A one-dimensional mixture of four Bose gases with contact repulsion

Spinless particles fill an infinite line, with ħ = 1, total density 1 and pair potentials λc δ(x − x′). We bound the ground-state energy per particle, E, at λ = 0.05, 0.1, 0.5 and 5.

Species | Density | Mass | c with A | c with B | c with C | c with D
A (boson) | 0.2 | 1 | 4 | 1 | 4 | 2
B (boson) | 0.2 | 5 | 1 | 5 | 2 | 0
C (boson) | 0.5 | 4 | 4 | 2 | 4 | 3
D (boson) | 0.1 | 5 | 2 | 0 | 3 | 4

Bounds on E and e(γ) are rounded outwards (lower ones down, upper ones up). Gaps come from the printed numbers.

A Lieb–Liniger gas of density n, inverse mass μ and coupling g has the energy density μn³e(γ)/2, with γ = g/(μn). Here e rises from γ at weak coupling to π²/3, and is enclosed from its integral equation, at the unrounded γ. The lowest state of any symmetry is bosonic, so this is a lower bound for any set of species that share μ and g. Split H into such pieces, where the μ's of those that hold a species add to at most its 1/mass, and the g's of those that hold a pair to at most its λc. The pieces' energies add to a lower bound.

λ | Piece | n | μ | g | γ | e(γ) ≥ | Energy
0.05 | ABC | 0.9 | 0.069 | 0.05 | 0.805 | 0.5398 | 0.01358
0.05 | ACD | 0.8 | 0.13 | 0.1 | 0.962 | 0.6201 | 0.02064
0.05 | BC | 0.7 | 0.0497 | 0.05 | 1.44 | 0.8363 | 0.00713
0.05 | A | 0.2 | 0.801 | 0.05 | 0.312 | 0.2443 | 0.00078
0.05 | B | 0.2 | 0.0813 | 0.15 | 9.23 | 2.252 | 0.00073
0.05 | D | 0.1 | 0.07 | 0.1 | 14.3 | 2.543 | 0.00009
So E ≥ 0.0429. Unused coupling: AC 0.05, CD 0.05.
0.1 | ABC | 0.9 | 0.072 | 0.1 | 1.54 | 0.8797 | 0.02309
0.1 | ACD | 0.8 | 0.13 | 0.2 | 1.92 | 1.023 | 0.03405
0.1 | BC | 0.7 | 0.0467 | 0.1 | 3.06 | 1.367 | 0.01095
0.1 | A | 0.2 | 0.798 | 0.1 | 0.627 | 0.4411 | 0.00141
0.1 | B | 0.2 | 0.0813 | 0.3 | 18.5 | 2.684 | 0.00087
0.1 | D | 0.1 | 0.07 | 0.2 | 28.6 | 2.875 | 0.00010
So E ≥ 0.0704. Unused coupling: AC 0.1, CD 0.1.
0.5 | ABC | 0.9 | 0.092 | 0.5 | 6.04 | 1.923 | 0.0645
0.5 | ACD | 0.8 | 0.13 | 1 | 9.62 | 2.282 | 0.0759
0.5 | BC | 0.7 | 0.028 | 0.5 | 25.5 | 2.831 | 0.0136
0.5 | A | 0.2 | 0.778 | 0.5 | 3.21 | 1.406 | 0.0044
0.5 | B | 0.2 | 0.08 | 1.5 | 93.8 | 3.153 | 0.0010
0.5 | D | 0.1 | 0.07 | 1 | 143 | 3.199 | 0.0001
So E ≥ 0.159. Unused coupling: AC 0.5, CD 0.5.
5 | ABC | 0.9 | 0.2 | 5 | 27.8 | 2.865 | 0.2089
5 | ACD | 0.8 | 0.05 | 7 | 175 | 3.215 | 0.0412
5 | AD | 0.3 | 0.15 | 3 | 66.7 | 3.101 | 0.0063
5 | A | 0.2 | 0.6 | 5 | 41.7 | 2.996 | 0.0072
So E ≥ 0.263. Unused coupling: AC 8, BB 20, BC 5, CC 8, CD 8, DD 10.

From above, a group of species shares one Lieb–Liniger wavefunction, with μ averaged over its particles and g over its pairs. Groups that overlap are independent, and add the mean field λc n n′ for each two of their species. Separate domains divide the line; n is then the density inside one, and its energy is weighted by its share.

λ | Group | Domain (share) | n | μ | g | γ | e(γ) ≤ | Energy
0.05 | A | 1 (0.43) | 20/43 | 1 | 0.2 | 0.430 | 0.3223 | 0.00697
0.05 | B | 1 (0.43) | 20/43 | 0.2 | 0.25 | 2.69 | 1.267 | 0.00548
0.05 | D | 1 (0.43) | 10/43 | 0.2 | 0.2 | 4.30 | 1.645 | 0.00089
0.05 | C | 2 (0.57) | 50/57 | 0.25 | 0.2 | 0.912 | 0.5954 | 0.02863
Mean field adds 0.00930, so E ≤ 0.0513.
0.1 | A | 1 (0.43) | 20/43 | 1 | 0.4 | 0.860 | 0.56867 | 0.012302
0.1 | B | 1 (0.43) | 20/43 | 0.2 | 0.5 | 5.38 | 1.8286 | 0.007912
0.1 | D | 1 (0.43) | 10/43 | 0.2 | 0.4 | 8.60 | 2.2012 | 0.001190
0.1 | C | 2 (0.57) | 50/57 | 0.25 | 0.4 | 1.82 | 0.98754 | 0.047492
Mean field adds 0.018605, so E ≤ 0.0876.
0.5 | AD | 1 (0.45) | 2/3 | 11/15 | 14/9 | 3.18 | 1.399 | 0.0684
0.5 | B | 1 (0.45) | 4/9 | 0.2 | 2.5 | 28.1 | 2.870 | 0.0113
0.5 | C | 2 (0.55) | 10/11 | 0.25 | 2 | 8.80 | 2.219 | 0.1146
Mean field adds 0.0444, so E ≤ 0.239.
5 | A | 1 (0.31) | 20/31 | 1 | 20 | 31.0 | 2.905 | 0.1209
5 | B | 2 (0.19) | 20/19 | 0.2 | 25 | 119 | 3.182 | 0.0705
5 | D | 2 (0.19) | 10/19 | 0.2 | 20 | 190 | 3.222 | 0.0089
5 | C | 3 (0.5) | 1 | 0.25 | 20 | 80.0 | 3.132 | 0.1958
So E ≤ 0.397.

Method | λ = 0.05 | λ = 0.1 | λ = 0.5 | λ = 5
E ≥, pieces of one species (0.03 s per λ) | 0.0184 | 0.0283 | 0.052 | 0.065
E ≥, pieces of up to two species (0.1 s) | 0.0341 | 0.0551 | 0.117 | 0.164
E ≥, pieces of up to three species (0.1 s) | 0.0429 | 0.0704 | 0.159 | 0.263
E ≥, pieces of up to four species (0.1 s) | 0.0429 | 0.0704 | 0.159 | 0.263
E ≤, all independent | 0.0600 | 0.1114 | 0.468 | 4.216
E ≤, one group | 0.0580 | 0.1029 | 0.304 | 0.575
E ≤, all apart | 0.0715 | 0.1213 | 0.307 | 0.504
E ≤, best grouping | 0.0513 | 0.0876 | 0.239 | 0.397
best gap/upper bound | 16% | 20% | 33% | 34%